How much do the electrons of the americium atom repel?

The americium atom has 95 electrons and a fixed nucleus, with H = Σᵢ(−½∇ᵢ² − 95/rᵢ) + W (continuum, nonrelativistic, atomic units), where W sums 1/rᵢⱼ over 4465 pairs. Bound ⟨W⟩ and ⟨Σ1/rᵢ⟩ in an exact ground state, of energy E.

Bounds are rounded outwards (lower ones down, upper ones up). The gap and percentages come from the printed numbers.

The Hartree–Fock determinant [Rn] 5f⁷ 6d 7s ¹⁰D° gives E ≤ −27695. So for any number t, a lower bound L on H + tW gives, in the ground state, t⟨W⟩ ≥ L − E ≥ L + 27695. Smearing the 95 electrons to Gaussians of width s lowers their repulsion, and their difference from a screening charge (charges q shaped like exp(−r²/a²)) has a positive Coulomb energy. Dropping that square gives Onsager's inequality W ≥ Σᵢu(rᵢ) − D, with u(r) = maxₛ[Σq erf(r/√(a² + s²))/r − 1/(√(2π)s)] and D = ΣΣqq′/√(π(a² + a′²)). That leaves independent electrons, whose lowest levels we add up. At t = 0, (q, a) = (3.9, 0.023), (15.6, 0.084), (38.9, 0.26), (34.7, 0.88) gives D ≤ 10761.86 (the unrounded sum of self-energies near 264, 1156, 2322, 546 and cross terms near 788, 656, 173, 2506, 691, 1660). At a few radii, with one term for each Gaussian and the smeared electron's self-energy last, adding the terms as rounded:

r | best s | u(r) | screened charge 95 − ru
0.01 | 0.012 | 162 + 206 + 169 + 44 − 33 = 548 | 89.5
0.03 | 0.016 | 113 + 198 + 168 + 44 − 25 = 498 | 80.1
0.1 | 0.035 | 39.0 + 137.3 + 159.6 + 44.3 − 11.4 = 368.8 | 58.1
0.3 | 0.082 | 13.0 + 52.0 + 114.2 + 42.7 − 4.9 = 217.0 | 29.9
1 | 0.29 | 3.90 + 15.60 + 38.89 + 30.30 − 1.38 = 87.31 | 7.7
3 | 1.2 | 1.30 + 5.20 + 12.96 + 11.52 − 0.33 = 30.65 | 3.1
10 | 4.2 | 0.390 + 1.559 + 3.887 + 3.467 − 0.095 = 9.208 | 2.9

Lower bounds on the filled levels of −½∇² − 95/r + u are 1s² −3979.23, 2s² −699.73, 2p⁶ −679.73, 3s² −179.77, 3p⁶ −169.44, 3d¹⁰ −149.64, 4s² −46.56, 4p⁶ −41.65, 4d¹⁰ −32.33, 4f¹⁴ −19.32, 5s² −10.31, 5p⁶ −8.32, 5d¹⁰ −4.76, 6s² −1.60, 6p⁶ −1.13, 5f⁹ −0.64, so E ≥ −17379.56 − 10761.86 ≥ −28142. That gap, 447 or 1.6% of the upper bound's size, gets divided by t, so t can't be small, while a large t distorts the atom.

The ground state's kinetic energy is |E| (virial theorem), so rescaling it gives the sharper 2|E| − t⟨W⟩ ≤ 2√(|E||L|). As |E| − √(|E||L|) grows with |E| here, 27695 may stand for |E|. The table shows both versions.

t | L | ⟨W⟩, plain | ⟨W⟩, rescaled
−1 | −42418 | ≤ 14723 | ≤ 13160
−0.7 | −37361 | ≤ 13809 | ≤ 12778
−0.5 | −34338 | ≤ 13286 | ≤ 12573
−0.3 | −31609 | ≤ 13047 | ≤ 12616
−0.2 | −30370 | ≤ 13375 | ≤ 13067
−0.15 | −29780 | ≤ 13900 | ≤ 13648
−0.07 | −28879 | ≤ 16915 | ≤ 16738
0.07 | −27462 | ≥ 3328 | ≥ 3335
0.15 | −26749 | ≥ 6306 | ≥ 6361
0.2 | −26332 | ≥ 6815 | ≥ 6900
0.3 | −25565 | ≥ 7100 | ≥ 7242
0.5 | −24261 | ≥ 6868 | ≥ 7095
0.7 | −23218 | ≥ 6395 | ≥ 6677

At t = −0.5, with u and D multiplied by 0.5, (q, a) = (2.3, 0.017), (9.4, 0.056), (30.4, 0.15), (52.8, 0.39) gives 0.5D ≤ 7561.80 (the unrounded sum of self-energies near 62.1, 315, 1229, 1426 and cross terms near 208, 261, 176, 1007, 711, 2167) and, per electron, the lower bounds 1s² −4197.57, 2s² −870.33, 2p⁶ −859.25, 3s² −304.18, 3p⁶ −297.76, 3d¹⁰ −285.44, 4s² −135.94, 4p⁶ −132.34, 4d¹⁰ −125.43, 4f¹⁴ −115.67, 5s² −73.37, 5p⁶ −71.39, 5d¹⁰ −67.65, 5f¹⁴ −62.49, 5g³ −56.45, so H + tW ≥ −26776.01 − 7561.80 ≥ −34338. Hence ⟨W⟩ ≤ 2(27695 − √(27695 × 34338))/(−0.5) ≤ 12573.

At t = 0.3, with u and D multiplied by 1.3, (q, a) = (4.3, 0.024), (16.8, 0.094), (35.9, 0.31), (17.1, 1.1) gives 1.3D ≤ 10070.16 (the unrounded sum of self-energies near 400, 1557, 2156, 138 and cross terms near 1092, 728, 98.0, 2731, 382, 788) and, per electron, the lower bounds 1s² −3898.11, 2s² −645.64, 2p⁶ −621.13, 3s² −148.12, 3p⁶ −136.20, 3d¹⁰ −113.52, 4s² −29.91, 4p⁶ −24.85, 4d¹⁰ −15.50, 5s² −4.04, 4f¹⁴ −3.11, 5p⁶ −2.46, 5d¹⁰ −0.06, 15 at the edge of the continuum −0.01, 6s² −0.01, so H + tW ≥ −15493.99 − 10070.16 ≥ −25565. Hence ⟨W⟩ ≥ 2(27695 − √(27695 × 25565))/0.3 ≥ 7242.

So 7242 ≤ ⟨W⟩ ≤ 12573, around the determinant's 10343. The width is 52% of that value and 12 times the energy gap, and rescaling removed 10% of the plain interval. The virial theorem also gives 95⟨Σ1/rᵢ⟩ = ⟨W⟩ + 2|E|, so ⟨Σ1/rᵢ⟩ is between (7242 + 55390)/95 ≥ 659 and (12573 + 56284)/95 ≤ 725. The determinant has 2 × 94.4 + 2 × 22.4 + 6 × 22.5 + 2 × 8.9 + 6 × 8.8 + 10 × 8.8 + 2 × 4.0 + 6 × 4.0 + 10 × 3.8 + 14 × 3.6 + 2 × 1.9 + 6 × 1.8 + 10 × 1.6 + 7 × 1.1 + 2 × 0.8 + 6 × 0.7 + 1 × 0.4 + 1 × 0.2 ≈ 692, subshell by subshell. The ratio of repulsion to nuclear attraction, ⟨W⟩/(⟨W⟩ + 2|E|), lies between 0.114 and 0.185, where Thomas–Fermi theory has 1/7.